Torsional levels of 3-acetylthiophene

Let φ be the O–C–C–C(also bonded to H and S) dihedral angle of 3-acetylthiophene (SMILES CC(=O)c1ccsc1). In cm⁻¹, on 2π-periodic functions,

H = −F d²/dφ² + V, F = 0.576, V = 1123 + 31 cos φ − 1106 cos 2φ + 25 cos 3φ + 39 cos 4φ.

V was fitted to MP2/def2-TZVP energies along a relaxed scan (rms error 4 cm⁻¹), and F to the inverse reduced moment of inertia; the rounded numbers define H. Let E₀ < E₁ < … be the levels whose states are even in φ. Bound the ground level E₀ and the spacings above it, and find what they prove about the shape of 3-acetylthiophene. All claims are about this model, not about experiment.

Bounds, including derived ones, the tabulated min U and any figure marked "at least", are rounded outwards (lower ones down, upper ones up). Percentages come from the printed numbers.

Between 0° and 180°, V peaks at 90° (2268.2). The well at 0° has V = 112.0000 and V″ = 3544.000, so its harmonic quantum is √(2·0.576·3544.000) = 63.8959 and its harmonic ground level 143.9480. The well at 180° has V = 0.0000 and V″ = 4056.000, so its harmonic quantum is √(2·0.576·4056.000) = 68.3558 and its harmonic ground level 34.1779.

For any S(φ), Barta's inequality with exp S gives E₀ ≥ min U, where U = V − 0.576(S″ + S′²). A cosine series S makes U a polynomial in cos φ, whose minimum is checked by Sturm's theorem.

S = −59.15 cos φ gives U ≈ 115.3679 − 3.0704 cos φ − 98.3679 cos 2φ + 25.0000 cos 3φ + 39.0000 cos 4φ, with the minima 43 at 34° and 34.0529 at 175°.

S = −60.5165816 cos φ + 0.61343828 cos 2φ + 0.42074053 cos 3φ gives a U with the minima 81 at 0°, 34.089794 at 171° and 34.089794 at 180°.

cosines in S | best min U found | distance to the upper bound 34.089798, relative to the zero-point energy 34.1 | time
1 | 34.052 | 0.11% | 70 ms
2 | 34.053 | 0.11% | 100 ms
3 | 34.089793 | 1.5×10⁻⁵% | 200 ms

Excited levels need another argument. Keep cos mφ for m ≤ M. Within the omitted waves H ≥ 0.576m², and only the first 4 of them couple back, so a finite matrix bounds every level from below. That floor passes E₁ only from m ≈ √(143.9/0.576) = 15.8. The upper ends are Ritz values, and the results after this table use M = 48. Rows that would repeat the one above are left out.

M | E₀ | E₁ | time
8 | [−240, 63] | [−198, 169] | 7 ms
16 | [−123, 36] | [−77, 145] | 10 ms
24 | [33.98, 34.10] | [65, 144] | 20 ms
32 | [34.089789, 34.089801] | [143.888638, 143.888643] | 30 ms
40 | [34.089797, 34.089798] | [143.888641, 143.888642] | 40 ms

In this table Barta's bound with 3 cosines is passed at M = 40. The lowest harmonic level, 34.1779, is too high by at least 0.088.

With E₁ in [143.888641, 143.888642], the spacing E₁ − E₀ is 109.79 to 109.80. The same truncation works in the other sector, where the bounds are subtracted before rounding. Among sin mφ, the lowest level is 68.000 to 68.001 above E₀. E₀ is about 2234.1 below the lowest peak, at 90°.

Which levels belong to the well at 0°? A Ritz vector's residual, over the certified distance to the neighbouring levels, bounds the error in any probability (Davis–Kahan), here by 3×10⁻⁸. The weights from 0° to 90°, with its symmetric images, are:

level | energy | weight
E₀ | [34.089797, 34.089798] | ≤ 0.001
E₁ | [143.888641, 143.888642] | ≥ 0.999

So E₁ is the first of these levels to lie mostly in that range, and it is below the well's rim, 2268.2. That conformer of 3-acetylthiophene is 109.79 to 109.80 cm⁻¹ above the ground level. Against the well at 180°, the minima alone would say 112.00, and the harmonic levels 109.77.

Gaps and ratios use the printed bounds unless stated. Intermediate decimals and uncertified values are each rounded from full precision.